Bound states of a waveguide junction with three leads

· · · · · ↑ · ·
↑ · A · B C · ·
D E F · G · · ·
· H I J K L M N
O P · · Q · · ↓
R · · · · · · ·

The lettered columns are 2, 1, 1, 2, 2, 1, 2 and 1 wide, and the rows, from the top, 2, 1, 2, 1 and 2 high. Each arrow continues its row or column to infinity. With hard walls, bound the eigenvalues λₙ of −∇² below the continuum.

Bounds are rounded outwards (lower ones down, upper ones up). Gaps and binding energies come from the printed numbers.

The leads are 1 and 2 wide, so the continuum's edge is π²/4 = 2.467401. Hersch's method gives each shared border its own number p, and adds p∫ψ² over that border to the energy on one side and −p∫ψ² on the other, which changes nothing in total. Each piece then separates into intervals with these Robin coefficients at their ends (∞ at walls), and λ₁ is at least the lowest piece's level. The table gives each interval's two coefficients and its ground state, with rounded constants and coordinates measured within the piece, and adds up the exact levels, each rounded down.

piece | x ends: ground state | y ends: ground state | level ≥
A | (∞, ∞): sin(πx) | (−2.8, ∞): sinh(2.80(2−y)) | 9.869 − 7.840 = 2.029
B | (∞, 1.1): sin(1.16x) | (−0.4, ∞): sin(0.380(2−y)) | 1.354 + 0.144 = 1.498
C | (−1.1, ∞): sinh(0.553(1−x)) | (∞, 2.89): sin(1.35y) | −0.307 + 1.827 = 1.520
D | (∞, −1.6): sinh(1.59x) | (∞, 0.98): sin(2.02y) | −2.543 + 4.088 = 1.545
E | (1.6, −0.8): sinh(0.617x + 0.41) | (−0.2, ∞): sin(1.43(1−y)) | −0.381 + 2.050 = 1.669
F | (0.8, ∞): sin(1.96(1−x)) | (−1.5, 2.8): sinh(1.45(1−y) + 0.57) | 3.836 − 2.098 = 1.738
G | (∞, ∞): sin(πx/2) | (−0.8, 0.4): cosh(0.908(1−y) + 0.47) | 2.467 − 0.825 = 1.642
H | (∞, −0.6): sin(1.05x) | (1.9, 0.2): sin(0.734y + 0.37) | 1.108 + 0.538 = 1.646
I | (0.6, −0.4): sinh(0.194x + 0.33) | (∞, 1.5): sin(1.23y) | −0.038 + 1.507 = 1.469
J | (0.4, −0.9): cosh(0.918x + 0.47) | (∞, ∞): sin(πy/2) | −0.844 + 2.467 = 1.623
K | (0.9, 1): cos(0.844x − 0.82) | (1.3, 0.8): sin(0.865y + 0.59) | 0.711 + 0.748 = 1.459
L | (−1, 1): exp(−x) | (∞, ∞): sin(πy/2) | −1.000 + 2.467 = 1.467
M | (−1, 1.1): sinh(0.998(2−x) + 1.5) | (∞, ∞): sin(πy/2) | −0.997 + 2.467 = 1.470
N | (−1.1, ∞): sinh(0.553(1−x)) | (2.89, ∞): sin(1.35(2−y)) | −0.307 + 1.827 = 1.520
O | (∞, −1.6): sinh(1.59x) | (1, ∞): sin(2.03(1−y)) | −2.543 + 4.115 = 1.572
P | (1.6, ∞): sin(2.20(1−x)) | (∞, −1.9): sinh(1.80y) | 4.838 − 3.236 = 1.602
Q | (∞, ∞): sin(πx/2) | (∞, −1.3): sinh(0.978y) | 2.467 − 0.956 = 1.511
R | (∞, ∞): sin(πx/2) | (∞, −1): sinh(0.958y) | 2.467 − 0.917 = 1.550

The lead at D, with p = −0.98, has π²/4 − 0.98² ≥ 1.507 and the leads at C and N, with p = −2.89, have π² − 2.89² ≥ 1.517. So λ₁ ≥ 1.459.

Cutting off a lead 1.5 widths down with a Robin wall of coefficient κ leaves a tail that costs at least its threshold minus κ². So λₙ is at least the smaller of that and the cut region's n-th level, which finite elements bound by Lehmann–Goerisch. The same functions, with tails that decay at the rate κ, give upper bounds. Binding is the edge minus the upper bound.

n | widest lead's κ | lower | upper | binding/edge | gap/binding
1 | 0.8961 | 1.66399 | 1.66404 | 32.6% | 0.0062%
2 | 0.2067 | 2.42455 | 2.42461 | 1.73% | 0.14%

Neumann cuts at the arrows' tails (Robin ones in narrower leads) leave level 3 at or above 2.597, so exactly two levels lie below the edge. The maps give the trial probabilities in percent (uncertified), with the sign of ψ, or ± where both signs matter.

n = 1, with under 1% in the leads:
 ·  · <1  ·  3 <1  ·  ·
<1 <1 <1  ·  9  ·  ·  ·
 · <1 <1  9 67  7  1 <1
<1 <1  ·  ·  4  ·  ·  ·
<1  ·  ·  ·  ·  ·  ·  ·

n = 2, with under 1% in the leads:
  ·   ·  <1   ·  −3  <1   ·   ·
 <1  +4  +5   ·  −1   ·   ·   ·
  · +17 +41 +25  ±2  −1  −1  <1
 <1  <1   ·   ·  <1   ·   ·   ·
 <1   ·   ·   ·   ·   ·   ·   ·